Stark shift of singlet ClPbBr at 5 kV/cm

Treat singlet ClPbBr as a rigid rotor with principal axes a, b and c, ignoring nuclear spin. Its calculated dipole (B3LYP/def2-TZVPPD) is 1.58 D along the a axis and 4.16 D along the b axis. With no angular momentum about the field, a state is a function of the field's direction n = (x, y, z) in the frame (a, b, c). In GHz, with its rounded rotational constants, a coupling of 0.5034 per D·kV/cm and L = −i n×∇ on the unit sphere,

H = 3.23 L_x² + 1.07 L_y² + 0.804 L_z² − 4x − 10.5y.

Bound its lowest eigenvalue E, and how well 5 kV/cm orients the dipole. All claims are about this model, not about experiment.

Bounds, including derived ones and any figure marked "at least", are rounded outwards (lower ones down, upper ones up), and the field term's minimum is rounded down. Gaps and percentages come from the printed bounds.

The field term alone gives E ≥ −11.2362. To use the kinetic energy, take Barta's bound E ≥ min Hψ/ψ with ψ = exp(k·n). The linear part of this local energy is (1.874k_x − 4)x + (4.034k_y − 10.5)y, when k_z = 0, and the rest is −3.23(n×k)_x² − 1.07(n×k)_y² − 0.804(n×k)_z². Cancelling the linear part, with k ≈ (2.13, 2.6, 0), proves E ≥ −26.8, worse than before. The better choice k = (0.6, 1.1, 0) has

Hψ/ψ ≈ −2.876x − 6.063y − 0.973x² + 1.061xy − 0.289y² − 4.294z².

Add 4.3(x² + y² + z² − 1), which is zero, and complete the squares:

3.327(x + 0.1595y − 0.4321)² + 3.926(y − 0.7137)² + 0.0065z² − 6.921.

Done in exact fractions, this gives E ≥ −6.93.

From above, k = (0.8, 1.5, 0) has |⟨n⟩| = coth 2|k| − 1/(2|k|) = 0.70811, with |k| = 1.7000, and energy (0.70811/1.7000)(0.937·0.8² + 2.017·1.5² − 4·0.8 − 10.5·1.5). Hence E ≤ −5.75.

For a convergent ladder, keep the spherical harmonics up to J, and within the rest replace the field term by its minimum, about −11.2362. That lowers H and leaves only shell J + 1 coupled; higher shells lie above 0.804(J + 2)(J + 3) − 11.2362. At J = 0 the coupled levels solve E = −4²/[3(−9.36 − E)] − 10.5²/[3(−7.20 − E)], the rest of shell 1 lies at −6.94, and the bound is the least of all these.

J | lower | Ritz (upper) | gap/|E| | time
0 | −12 | 0 | 205% | 5 ms
1 | −7.9 | −4.9 | 51% | 5 ms
2 | −6.01 | −5.75 | 4.4% | 5 ms
3 | −5.8576 | −5.8480 | 0.16% | 5 ms
4 | −5.85360 | −5.85334 | 0.0044% | 6 ms
5 | −5.8535185 | −5.8535145 | 6.8×10⁻⁵% | 9 ms
6 | −5.8535176 | −5.8535175 | 1.7×10⁻⁶% | 10 ms

So the exponentials miss E by 18% from below and 1.8% from above, and the ladder passes them at J = 2 and J = 3. Second-order perturbation theory, −(4²/1.874 + 10.5²/4.034)/3 = −11.96, is too low by at least 6.1. Harmonic libration about the field, with quanta 4.251 and 8.151, gives half their sum less 11.2362, or −5.035, too high by at least 0.81. Taken alone, the dipole along a gives [−1.7607, −1.7606] and the dipole along b gives [−5.1420, −5.1419]; their sum is too low by at least 1.0.

E is concave in the field, and its slope against the relative field is −√(4² + 10.5²)⟨cos⟩, for the angle between dipole and field. At 4.95 and 5.05 kV/cm it is at least −5.77289 and −5.93432, against at most −5.85351 midway. So (−5.77289 + 5.85351)/0.01 ≤ √(4² + 10.5²)⟨cos⟩ ≤ (−5.85351 + 5.93432)/0.01, and for singlet ClPbBr ⟨cos⟩ lies in [0.7175, 0.7192]. The last Ritz state has ⟨n⟩ = (0.34, 0.639, 0), uncertified, for a dipole along (0.356, 0.934, 0). The next eigenvalue of this H, 1.874 above E without a field, lies in [−1.637676, −1.637674] by the last row's matrices, which is 4.21584 to 4.21585 above it.

Gaps and ratios use the printed bounds unless stated. Intermediate decimals and uncertified values are each rounded from full precision. The comparisons with E use the table's best bounds, which are tighter than the worked exponentials'.